Random pinning in a harmonic honeycomb lattice: the zero-point energy

Atoms of mass 1 on the infinite honeycomb lattice have one displacement x each. A site has 3 neighbours. A bond costs ½K(x_i − x_j)², with K = 1, and each site has a tether 2x². Independently, with probability 1/4, each tether has its stiffness multiplied by 4.
Bound the quantum ground-state energy per atom, e, with ħ = 1.

Bounds and ranges, including those in percent, are rounded outwards (lower ends down, upper ends up). Gaps and other percentages come from the printed bounds.

Let ξ = 1 or 4 be the factor on a tether's stiffness, so that ξ_k = ⟨ξᵏ⟩ = 7/4, 19/4, 67/4, 259/4. With D the force-constant matrix in mass-weighted coordinates, e = ½ tr √D per atom. This is 1.312405 to 1.312406 if every ξ = 1, and 2.177175 to 2.177176 if every ξ = 4. It is jointly concave in the ξ's and, as a trace norm, jointly convex in their square roots. By Jensen's inequality, the uniform crystal with ξ = 7/4 gives e ≤ 1.5752, and that with ξ = 25/16 = ⟨√ξ⟩² gives e ≥ 1.5138. Raising one ξ lowers D^(−1/2), and with it the slope of e in any other, so e is also concave in the probability. Two pure domains thus give e ≥ 3/4 × 1.312405 + 1/4 × 2.177175 ≥ 1.5285.

At most μ₀ = 1 mode per atom can have ω > 0. The moments μ_k = tr Dᵏ per atom are sums over closed walks on the atoms. Staying has the weight (3 + 4ξ)/m, and stepping along a bond −K/m. Using one tether j times brings a factor ξ_j:
μ₁ = 3 + 4ξ₁ = 10
μ₂ = 12 + 24ξ₁ + 16ξ₂ = 130
μ₃ = 54 + 144ξ₁ + 144ξ₂ + 64ξ₃ = 2062
μ₄ = 258 + 864ξ₁ + 1056ξ₂ + 96ξ₁² + 768ξ₃ + 256ξ₄ = 36520

Now 2e sums ω over the modes, and μ_k sums ω²ᵏ. By Hölder's inequality, e ≤ ½√(μ₀μ₁) ≤ 1.5812 and e ≥ ½√(μ₁³/μ₂) ≥ 1.3867. Polynomials that are nonnegative for ω ≥ 0 and have no odd power beyond ω, summed over the modes, do better:
(ω − 3)²(ω − 4)²(ω² + 14ω + 61) = ω⁶ − 62ω⁴ + 2245ω² − 8232ω + 8784 ≥ 0, so 16464e ≤ 8784μ₀ + 2245μ₁ − 62μ₂ + μ₃, or e ≤ 1.5328.
ω(ω − 3)²(ω − 4)²(61ω³ + 854ω² + 4309ω + 8232) = 61ω⁸ − 3194ω⁶ + 64621ω⁴ − 762480ω² + 1185408ω ≥ 0, so 2370816e ≥ 762480μ₁ − 64621μ₂ + 3194μ₃ − 61μ₄, or e ≥ 1.5110.

Such polynomials with n double roots need the moments up to μ_2n, and the best roots are Gauss nodes. The moments are exact, from an expansion in the fluctuations of ξ with the listed number of terms.
n | μ_2n/μ_(2n−1) | terms | e ≥ | e ≤ | gap/upper bound | seconds from n − 1 to n
2 | 17.7 | 17 | 1.5225 | 1.5306 | 0.53% | 0.002
3 | 19.1 | 50 | 1.52813 | 1.52934 | 0.079% | 0.003
4 | 19.4 | 137 | 1.529161 | 1.529250 | 0.0058% | 0.003
5 | 19.5 | 365 | 1.529229 | 1.529243 | 0.00092% | 0.005
6 | 19.6 | 950 | 1.529241 | 1.529243 | 0.00013% | 0.007
In all, 1.529241 ≤ e ≤ 1.529243.

The random mixture lies 0.042% to 0.043% above two pure domains. At other probabilities, with n = 14:
probability | μ₁ | μ₂ | e ≥ | e ≤ | excess over domains
0.1 | 8.2 | 83.2 | 1.399192 | 1.399193 | 0.022% to 0.023%
0.5 | 13 | 208 | 1.745643 | 1.745644 | 0.048% to 0.049%
0.75 | 16 | 286 | 1.961618 | 1.961619 | 0.032% to 0.033%
0.9 | 17.8 | 332.8 | 2.091002 | 2.091003 | 0.014% to 0.015%